Be³⁺ in a harmonic wire, m = 2, odd in z: a short moment bootstrap, with its complete proof

An electron moves at distance r from a charge 4 fixed at the origin, and at distance ρ from the z axis. A harmonic trap centred on the origin has frequency 0 along z and 2.5 across. E is the lowest level with angular momentum 2 about the z axis that is odd in z. In atomic units
  H = −∇²/2 + V, with V = 25ρ²/8 − 4/r.
A large variational calculation gives a computed E, which guides the searches but is not used in the proofs. The task is to bound E from both sides without a basis set, by a proof that can be checked by hand.

The configurations are 0 ≤ ρ ≤ r. The lowest state is unique and has no nodes beyond those that its symmetry forces, so it is χ times a function of r and ρ, where χ = (x + iy)²z. As ∇²χ = 0, ∇²(χf) = χΔf, where Δf = ∇²f + 2∇χ·∇f/χ. Then
  |∇r|² = 1, |∇ρ|² = 1, ∇r·∇ρ = ρ/r, Δr = 8/r, Δρ = 5/ρ.

Let ψ be the lowest state, ⟨X⟩ the mean of X with weight |ψ|², and g = ∇ ln(ψ/χ). For any function f, ⟨f(H − E)⟩ = 0, which after integrating by parts reads
  ⟨f|g|²/2 + f(V − E) − Δf/4⟩ = 0.
For any vector field Y, integrating by parts gives
  ⟨Y·g + div Y/2⟩ = 0,
where div includes the weight |χ|², so that div(h∇v) = ∇h·∇v + hΔv. Here Y and ∇f must stay bounded near the charges, have no jumps, and grow at most like a power, so that no boundary term is left. The bootstrap keeps a few of these identities, forgets that they come from a wave function, and allows any probability distribution of the configuration and of g that satisfies them. The bound is the lowest energy of any allowed distribution. An identity that this distribution already satisfies can't improve it alone. One that it violates may not either, if other distributions tie with it. To prove a bound, add the identities with multipliers, so that f and Y become sums, and κ multiplies the virial theorem, ⟨|g|²/2 − V′/2⟩ = 0, where V′ is the derivative of V with respect to a dilation, which multiplies each term by its degree in length. Completing the square in g gives
  ⟨f(V − E) − κV′/2 − Δf/4 + div Y/2 − |Y|²/(2(f + κ))⟩ ≤ 0, provided that f ≥ 0 and f + κ ≥ 0.
So if the function in these brackets is nowhere negative with E₀ in place of E, then (E − E₀)⟨f⟩ ≥ 0, and E ≥ E₀. “Proved” means that this was verified rigorously for all configurations by Bernstein subdivision. Proved bounds are rounded outwards, the window comes from the printed bounds, and its percentage is rounded up. Limits are for ε → 0⁺, and a vanishing probability can still add to a mean that is large there. The distributions are rounded, so they meet even the kept identities only to within about 3% of their terms.

Each round scans a list of 11 simple identities for single additions, taking each f with its matching Y. It also looks for groups, by adding all the identities up to some degree and, if they gain, dropping the least useful in turn. It sets aside additions that gain too little, are numerically doubtful, or would bring more than 6 new identities or 9 in all. Of the rest it keeps the one with the largest estimate of ln(old gap/new gap)/(n + 1), even if another has a better bound. Here n is the number of identities added, and the gap is to the computed E. Any other additions shown are picked afterwards, and only if their bounds are worse and don't nearly tie. The tests on the distributions also come afterwards, and play no part in the choice.

Start with (1) and (2):
  (1) f = 1: ⟨|g|²⟩/2 + 25⟨ρ²⟩/8 − 4⟨1/r⟩ − E = 0.
  (2) Y = ∇r: ⟨∇r·g⟩ + 4⟨1/r⟩ = 0.
With f = 1 and Y = ∇r, E ≥ −0.5 is proved.
The allowed distribution with the lowest energy is about this one (computed), which no wave function has:
  probability 0.5 at r = 1/ε, ρ = 0 (far away, along the axis), with g = −∇r
  probability 0.5 at r = 2, ρ = 0 (along the axis), with g = −∇r

Round 1. Some of the candidate identities, tested on this distribution with E = −0.5:
  (3) The virial theorem, from ⟨[H, G]⟩ = 0 for the generator G of dilations: ⟨|g|²⟩/2 − 2⟨1/r⟩ − 25⟨ρ²⟩/8 = 0.
    Here the left side is 0.500 − 0.500 + 0 ≈ 0.000.
  (4) f = ρ²: ⟨ρ²|g|²⟩/2 − 3 − 4⟨ρ²/r⟩ + 25⟨ρ⁴⟩/8 − E⟨ρ²⟩ = 0.
    Here the left side is 0 − 3.00 + 0 + 0 + 0 ≈ −3.00.
  (5) Y = ρ²∇r: ⟨ρ²∇r·g⟩ + 5⟨ρ²/r⟩ = 0.
    Here the left side is 0 + 0 ≈ 0.00.
  (6) Y = ρ∇ρ: ⟨ρ∇ρ·g⟩ + 3 = 0.
    Here the left side is 0 + 3.00 ≈ 3.00.
Adding identities to those kept so far would give (computed):
  (3): no gain (meaning under about 1% of what is left to gain)
  (4) and (5): no gain
  (6): E ≥ 4.8
Keep (6). With f = 1 and Y = 1.2∇r + 1.86ρ∇ρ, E ≥ 4.81 is proved.
The allowed distribution with the lowest energy is about this one (computed), which no wave function has:
  probability 0.81 at r = 1.11, ρ = 1.11 (perpendicular to the axis), with g = −1.2∇r − 2.06∇ρ
  probability 0.19 at r = 1/ε, ρ = 0 (far away, along the axis), with g = −1.2∇r

Round 2. Some of the candidate identities, tested on this distribution with E = 4.81:
  (3) as above.
    Here the left side is 4.44 − 1.46 − 3.12 ≈ −0.14.
  (4) as above.
    Here the left side is 5.30 − 3.00 − 3.60 + 3.84 − 4.80 ≈ −2.26.
  (5) as above.
    Here the left side is −3.25 + 4.50 ≈ 1.25.
Adding identities to those kept so far would give (computed):
  (3): no gain
  (4) and (5): E ≥ 5.25
Keep (4) and (5). Leaving one of them out would give, for example (computed):
  (4) alone: no gain
With none left out, the optimum is near f = 1 + 0.13ρ² and Y = (1 + 0.685ρ²)∇r + 2.06ρ∇ρ.
The search goes on, and adds identities in one more round. A short proof is then sought for each round in turn, from the last back, and this is the latest round that gives one. The best bound proved along the way, by Bernstein subdivision, is E ≥ 5.4644, with f = 1 + 0.94r + 0.0003ρ², Y = (1.556 + 1.896r)∇r + (0.527ρ + 2.35rρ)∇ρ and κ = 0.14.

For a short proof, settle for E₀ = 5.23. Try larger and larger scales for the multipliers, rounding them to whole numbers one at a time and optimizing the rest again. The shortest proof found has f = 15 + 2ρ² and Y = (15 + 10ρ²)∇r + 31ρ∇ρ. Then
  Δf = 24
  div Y = 120/r + 186 + 100ρ²/r
  |Y|² = (15 + 10ρ²)² + 62ρ²(15 + 10ρ²)/r + 961ρ²
  U = f(V − E₀) − Δf/4 + div Y/2 = 8.55 + 42ρ²/r + 36.415ρ² + 6.25ρ⁴
No term of f is negative, so it remains to show that 2fU ≥ |Y|². Multiply by D = 100r, which is positive:
  2DU = 1710r + 8400ρ² + 7283rρ² + 1250rρ⁴
  D|Y|² = 22500r + 93000ρ² + 126100rρ² + 62000ρ⁴ + 10000rρ⁴
  N = D(2fU − |Y|²) = 3150r + 33000ρ² − 13435rρ² − 45200ρ⁴ + 23316rρ⁴ + 2500rρ⁶
Put r = ρ + v, with ρ ≥ 0 and v ≥ 0. Then
  N = 3150ρ + 3150v + 33000ρ² − 13435ρ³ − 13435ρ²v − 45200ρ⁴ + 23316ρ⁵ + 23316ρ⁴v + 2500ρ⁷ + 2500ρ⁶v
Rounding each coefficient down gives N ≥ 50Q, where
  Q = 63ρ + 63v + 660ρ² − 270ρ³ − 270ρ²v − 904ρ⁴ + 466ρ⁵ + 466ρ⁴v + 50ρ⁷ + 50ρ⁶v
    = 45v(1 − 3ρ²)² + ρ(3 + 50ρ)(3 − 2ρ²)² + 50ρ³(1 − 2ρ + ρ²)² + 118ρ³(1 − ρ)² + 33ρ²(5 − 4ρ)²/4 + 36ρ(1 − ρ²)² + 18v + 15ρ²/4 + 61ρ⁴v + 50ρ⁶v
In the final forms, every term is a product of squares and of factors that are nonnegative in the allowed ranges, so N ≥ 0 everywhere, and E ≥ 5.23.

For an upper bound, try ψ = χP exp(−S), with S = αr and P a polynomial. With the parameters optimized (computed), a constant polynomial gives 6.435. Add up to three more terms, one at a time, for as long as each closes at least 5% of the gap to the computed E and leaves the working short.
For the first of them, eight candidates are tried. The best, and a few of those that do clearly worse, would give:
  r² − ρ²: 5.917
  ρ²: 6.049
  r²: 6.137
  rρ²: 6.164
  ρ⁴: 6.232
Keep r² − ρ².
The other seven are tried for the next term, and are listed in the same way:
  ρ²: 5.873
  rρ²: 5.861
  r⁴: 5.801
  r²: 5.873
  r: 5.827
Keep r⁴.
The other six are tried for the next term, and are listed in the same way:
  ρ²: 5.729
  r³: 5.758
  rρ²: 5.775
  r²: 5.729
  r: 5.713
Keep r.

Take S = 4r and P = 2 − 16(r² − ρ²) + r⁴ − 12r. By the variational principle E ≤ ⟨WP² + |∇P|²/2⟩/⟨P²⟩, where ⟨X⟩ is now the mean of X with weight |χ|² exp(−2S). Here
  W = V + ΔS/2 − |∇S|²/2 = 12/r − 8 + 25ρ²/8
  P² = 4 − 48r + 80r² + 64ρ² + 384r³ − 384rρ² + 260r⁴ − 512r²ρ² + 256ρ⁴ − 24r⁵ − 32r⁶ + 32r⁴ρ² + r⁸
  |∇P|²/2 = 72 + 384r − 384ρ²/r + 512r² − 512ρ² − 48r³ − 128r⁴ + 128r²ρ² + 8r⁶
Averaged over directions with weight |χ|², ρ² → 2r²/3, ρ⁴ → 16r⁴/33 and ρ⁶ → 160r⁶/429. The radial integral has the weight r⁸, with r from 0 to ∞. Every integrand is then a polynomial times an exponential, and ∫rⁿ exp(−kr) = n!/kⁿ⁺¹.
With the exact means, ⟨P²⟩ ≈ 323.94 and ⟨WP² + |∇P|²/2⟩ ≈ 1855.7, which proves E ≤ 5.729.

Together, 5.23 ≤ E ≤ 5.729, a window of 0.499. The continuum for this symmetry starts at 7.5, so the state is bound, and the window is at most 29% of its binding energy.